How small can Au¹¹⁺ be?

The gold ion Au¹¹⁺ has 68 electrons and a fixed nucleus, with H = Σᵢ(−½∇ᵢ² − 79/rᵢ) + W (continuum, nonrelativistic, atomic units), where W sums 1/rᵢⱼ over 2278 pairs. What do bounds on energies prove about ⟨Σrᵢ⟩, ⟨Σrᵢ²⟩ and ⟨Σ1/rᵢ²⟩ in an exact ground state, of energy E?

Bounds are rounded outwards (lower ones down, upper ones up), as are the two percentages that pin ⟨Σ1/rᵢ²⟩. The gap and percentages come from the printed numbers.

The Hartree–Fock determinant [Xe] 4f¹⁴ ¹S gives E ≤ −17832. So for an observable A and any number t, a lower bound L on H + tA gives, in the ground state, t⟨A⟩ ≥ L − E ≥ L + 17832. Smearing the 68 electrons to Gaussians of width s lowers their repulsion, and their difference from a screening charge (charges q shaped like exp(−r²/a²)) has a positive Coulomb energy. Dropping that square gives Onsager's inequality W ≥ Σᵢu(rᵢ) − D, with u(r) = maxₛ[Σq erf(r/√(a² + s²))/r − 1/(√(2π)s)] and D = ΣΣqq′/√(π(a² + a′²)). That leaves independent electrons, whose lowest levels we add up. At t = 0, (q, a) = (3.5, 0.026), (13.7, 0.094), (28.1, 0.28), (22.3, 0.62) gives D ≤ 6580.72 (the unrounded sum of self-energies near 188, 797, 1125, 320 and cross terms near 555, 395, 142, 1471, 550, 1039). At a few radii, with one term for each Gaussian and the smeared electron's self-energy last, adding the terms as rounded:

r | best s | u(r) | screened charge 79 − ru
0.01 | 0.014 | 129 + 162 + 113 + 41 − 28 = 417 | 74.8
0.03 | 0.018 | 96 + 156 + 113 + 41 − 22 = 384 | 67.5
0.1 | 0.038 | 34.9 + 114.7 + 107.7 + 40.2 − 10.5 = 287.0 | 50.3
0.3 | 0.090 | 11.7 + 45.6 + 79.7 + 37.3 − 4.4 = 169.9 | 28.0
1 | 0.33 | 3.50 + 13.70 + 28.07 + 21.32 − 1.21 = 65.38 | 13.6
3 | 1.3 | 1.17 + 4.56 + 9.35 + 7.41 − 0.31 = 22.18 | 12.5

Lower bounds on the filled levels of −½∇² − 79/r + u are 1s² −2719.23, 2s² −464.58, 2p⁶ −448.59, 3s² −116.20, 3p⁶ −108.32, 3d¹⁰ −93.19, 4s² −31.42, 4p⁶ −27.93, 4d¹⁰ −21.38, 4f¹⁴ −12.50, 5s² −10.88, 5p⁶ −9.62, so E ≥ −11572.08 − 6580.72 ≥ −18153. That gap, 321 or 1.8% of the upper bound's size, gets divided by t, so t can't be small, while a large t distorts the atom.

The virial theorem puts the kinetic energy at T ≤ 18153. Hardy's inequality gives ⟨Σ1/rᵢ²⟩ ≤ 8T ≤ 145224. Filling oscillator shells, 2 × 1.5 + 6 × 2.5 + 12 × 3.5 + 20 × 4.5 + 28 × 5.5 = 304, gives ⟨Σrᵢ²⟩ ≥ 304²/2T ≥ 2.5. Filling hydrogenic ones gives ⟨Σ1/rᵢ⟩ ≤ 2√((2/2 + 8/8 + 18/18 + 32/32 + 8/50)T) ≤ 550, so ⟨Σrᵢ⟩ ≥ 68²/550 ≥ 8.4. Adding tA to the one-electron potential, and refitting the screening, gives, around the best t:

A | t | L | ⟨A⟩
Σ1/rᵢ² | −0.02 | −18875 | ≤ 52150
Σ1/rᵢ² | −0.05 | −20284 | ≤ 49040
Σ1/rᵢ² | −0.1 | −24911 | ≤ 70790
Σ1/rᵢ² | 0.03 | −17274 | ≥ 18600
Σ1/rᵢ² | 0.07 | −16348 | ≥ 21200
Σ1/rᵢ² | 0.15 | −14986 | ≥ 18973
Σrᵢ | 70 | −16574 | ≥ 17.9
Σrᵢ | 150 | −15007 | ≥ 18.8
Σrᵢ | 300 | −12431 | ≥ 18.0
Σrᵢ² | 70 | −17384 | ≥ 6.4
Σrᵢ² | 150 | −16733 | ≥ 7.3
Σrᵢ² | 300 | −15805 | ≥ 6.7

With the term 150r², (q, a) = (1.6, 0.018), (5.2, 0.05), (13.5, 0.12), (47.5, 0.32) gives D ≤ 7923.38 and, per electron, the lower bounds 1s² −2685.46, 2s² −432.23, 2p⁶ −416.10, 3s² −83.94, 3p⁶ −76.14, 3d¹⁰ −61.22, 4s² 10.27, 4p⁶ 13.65, 4d¹⁰ 19.68, 4f¹⁴ 26.64, 5s² 59.74, 5p⁶ 61.29, so H + tA ≥ −8809.48 − 7923.38 ≥ −16733. Hence ⟨Σrᵢ²⟩ ≥ (−16733 + 17832)/150 ≥ 7.3.

With the term 150r, (q, a) = (2.1, 0.02), (7.9, 0.062), (18.5, 0.16), (39.1, 0.34) gives D ≤ 8109.72 and, per electron, the lower bounds 1s² −2671.72, 2s² −413.65, 2p⁶ −398.45, 3s² −57.51, 3p⁶ −50.34, 3d¹⁰ −36.93, 4s² 43.37, 4p⁶ 46.54, 4d¹⁰ 52.11, 4f¹⁴ 58.51, 5s² 92.04, 5p⁶ 93.52, so H + tA ≥ −6896.38 − 8109.72 ≥ −15007. Hence ⟨Σrᵢ⟩ ≥ (−15007 + 17832)/150 ≥ 18.8.

The term −0.05/r² lowers the effective l of s states to √(¼ − 0.1) − ½ = −0.11. Then (q, a) = (2.4, 0.018), (9.4, 0.068), (21.3, 0.19), (34, 0.5) gives D ≤ 6731.16 and, per electron, the lower bounds 1s² −3537.71, 2s² −544.59, 2p⁶ −466.14, 3s² −133.12, 3p⁶ −111.46, 3d¹⁰ −93.94, 4s² −35.72, 4p⁶ −28.71, 4d¹⁰ −21.55, 4f¹⁴ −12.43, 5s² −11.93, 5p⁶ −9.90, so H + tA ≥ −13552.32 − 6731.16 ≥ −20284. Hence ⟨Σ1/rᵢ²⟩ ≤ (−20284 + 17832)/(−0.05) ≤ 49040.

For comparison, per electron in the determinant's (not canonical) orbitals:

subshell | ⟨1/r²⟩ | ⟨r⟩ | ⟨r²⟩
1s | 12338 | 0.0192 | 0.000491
2s | 1381 | 0.0806 | 0.00762
2p | 461 | 0.0682 | 0.00562
3s | 314 | 0.203 | 0.0471
3p | 105 | 0.194 | 0.0434
3d | 61.0 | 0.169 | 0.0334
4s | 79.2 | 0.447 | 0.225
4p | 26.2 | 0.451 | 0.231
4d | 14.2 | 0.459 | 0.243
4f | 7.92 | 0.476 | 0.270
5s | 17.7 | 0.969 | 1.04
5p | 5.71 | 1.02 | 1.17
sum over all 68 | 32710 | 26.8 | 17.9

So ⟨Σ1/rᵢ²⟩, of which 1s supplies 75%, is pinned between 64% and 150% of the determinant's value. The bound on ⟨Σrᵢ⟩ reaches 70% (from T alone, 31%), and that on ⟨Σrᵢ²⟩, of which 5p supplies 39%, reaches 41% (from T alone, 14%). Neither gets an upper bound, since for t < 0 the energy is unbounded below.